The Hartree–Fock weight in isoquinoline, from energy moments

Isoquinoline, C₉H₇N, has the SMILES c1ccc2cnccc2c1, whose order numbers its heavy atoms. It is held planar, with these (y, z) in Å: C1 (0.61, −2.25), C2 (−0.81, −2.22), C3 (−1.48, −1.02), C4 (−0.76, 0.20), C5 (−1.40, 1.47), N6 (−0.76, 2.63), C7 (0.60, 2.59), C8 (1.34, 1.43), C9 (0.67, 0.18), C10 (1.34, −1.08). Hydrogens lie on the outer bisectors, with C–H = 1.09 Å. Ĥ is the Coulomb Hamiltonian of 8 of its 10 valence π electrons (60 electrons in all are frozen) in 8 orbitals: π₂² π₃² π₄² π₅² of Hartree–Fock (RHF) in 6-31G, and the lowest 4 of the 5 virtual π combinations closest to the STO-3G space. Its rounded integrals define a finite-basis problem, not the continuum one. Energies are in mEh, with totals counted from E(RHF) = −399.189 Eh. The Fock levels are π₂ −479 (21% on N6), π₃ −402 (22% on C8), π₄ −347 (25% on C4), π₅ −303 (19% on C10), π₆ 149 (22% on C5), π₇ 188, π₈ 275 and π₉ 351. Percentages are uncertified weights of orbitals on atoms and, below, of vectors in excitations i → a of the RHF determinant (only the largest are listed).

ψ is the lowest of 1764 ¹A′ states (in Cs), with energy E₀. Bound w = |⟨Φ|ψ⟩|², for the RHF determinant Φ, from its Lanczos coefficients a_k (diagonal) and b_k, which encode its energy moments, and a sharp floor under the second level. Bounds are rounded outwards. Widths are taken from the printed bounds; other table entries, intermediate steps and diagnostics use unrounded values.

As exceptions, (V/D)², the share of the variance and the share of the slack come from the printed numbers.

The second ¹A′ level (33% π₅ → π₇), rounded down, is β = 168. A verified Cholesky factorization of Ĥ − β plus a rank-one term proves that only ψ lies below it (this step needs the whole matrix, and is not timed below). So w is Φ's whole weight below 168. These are the heaviest excitations in ψ, each with the norm V and mean energy D of its part of ĤΦ, and the first-order weight (V/D)² (all uncertified):
excitation | coupling V | energy D | (V/D)² | weight in ψ
π₄ π₅ → π₆ π₇ | 79 | 695 | 0.013 | 0.014
π₃ π₅ → π₆ π₈ | 75 | 882 | 0.0072 | 0.014
π₅² → π₆² | 51 | 538 | 0.0090 | 0.011
π₂ π₅ → π₆ π₉ | 59 | 969 | 0.0037 | 0.0072
π₄² → π₇² | 56 | 674 | 0.0069 | 0.0069

Their V² make up 35% of the variance, b₁² = 244.25². With a₁ = 0, Cantelli's inequality gives w ≥ 168²/(168² + 244.25²) ≈ 0.321. Next, a₂ = 817.60, so the Ritz values are 408.8 ∓ √(408.8² + 244.25²) = −67.41 and 885.01. As E₀ is below the first, averaging (Ĥ − 885.01)² in Φ gives w ≤ (244.25² + 885.01²)/952.42² ≈ 0.930 (Gauss). For the other side, the pivots of the Lanczos matrix minus β start from d₁ = −168, with d₂ = 817.60 − 168 + 244.25²/168 = 1004.7. Closing the chain with a* = β + b₂²/d₂ = 168 + 400.80²/1004.7 = 327.9 makes β an eigenvalue, with the levels −107.3, 168 and 1084.8 (Gauss–Radau) and the lowest eigenvector (1, −0.4394, 0.4047). No spectrum with these moments has less weight below β (Chebyshev–Markov–Stieltjes), so w ≥ 1/(1 + 0.4394² + 0.4047²) ≈ 0.736.

Repeating this for 9 steps (9 ms to find a_k and b_k), the lowest levels also enclose E₀ (Lehmann, Ritz). The last column uses the uncertified w = 0.8885:
k | a_k | b_k | d_k | a* | E₀ ≥ | E₀ ≤ | w ≥ | w ≤ | width/(1 − w)
1 | 0 | 244 | −168 | −187 | −355.2 | 0 | 0.321 | 1 | 6.1
2 | 818 | 401 | 1005 | 328 | −107.4 | −67.4 | 0.736 | 0.930 | 1.7
3 | 1311 | 624 | 983 | 564 | −85.2 | −76.6 | 0.847 | 0.904 | 0.51
4 | 1541 | 731 | 977 | 714 | −81.2 | −78.8 | 0.874 | 0.894 | 0.18
5 | 1864 | 783 | 1150 | 700 | −80.03 | −79.41 | 0.8843 | 0.8904 | 0.055
6 | 1903 | 873 | 1203 | 801 | −79.75 | −79.56 | 0.8872 | 0.8893 | 0.019
7 | 1820 | 851 | 1019 | 879 | −79.672 | −79.615 | 0.88803 | 0.88878 | 0.0067
8 | 1981 | 871 | 1102 | 857 | −79.650 | −79.631 | 0.88832 | 0.88860 | 0.0025
9 | 2005 | 919 | 1148 | 904 | −79.6424 | −79.6365 | 0.888432 | 0.888528 | 0.00086

At k = 3, 73% of the slack is in the lower bound, whose spectrum puts 0.085 at 168. The true second level has 5.0×10⁻⁵, and the heaviest excited levels have 0.012 at 339 (31% π₅² → π₆²), 0.017 at 453 (31% π₄ π₅ → π₆ π₇) and 0.0038 at 481 (9.8% π₃ π₅ → π₆²), uncertified. Lowering β to 44 or −30 would leave w ≥ 0.735 or 0.374. Knowing E₀ = −79.64 would give Eckart's w ≥ 168/247.64 ≈ 0.678, and Gordon's w ≤ 1/(1 + (79.64/244.25)²) ≈ 0.904, and then [0.861, 0.893] at k = 2, [0.8824, 0.8895] at k = 3 and [0.8868, 0.8888] at k = 4.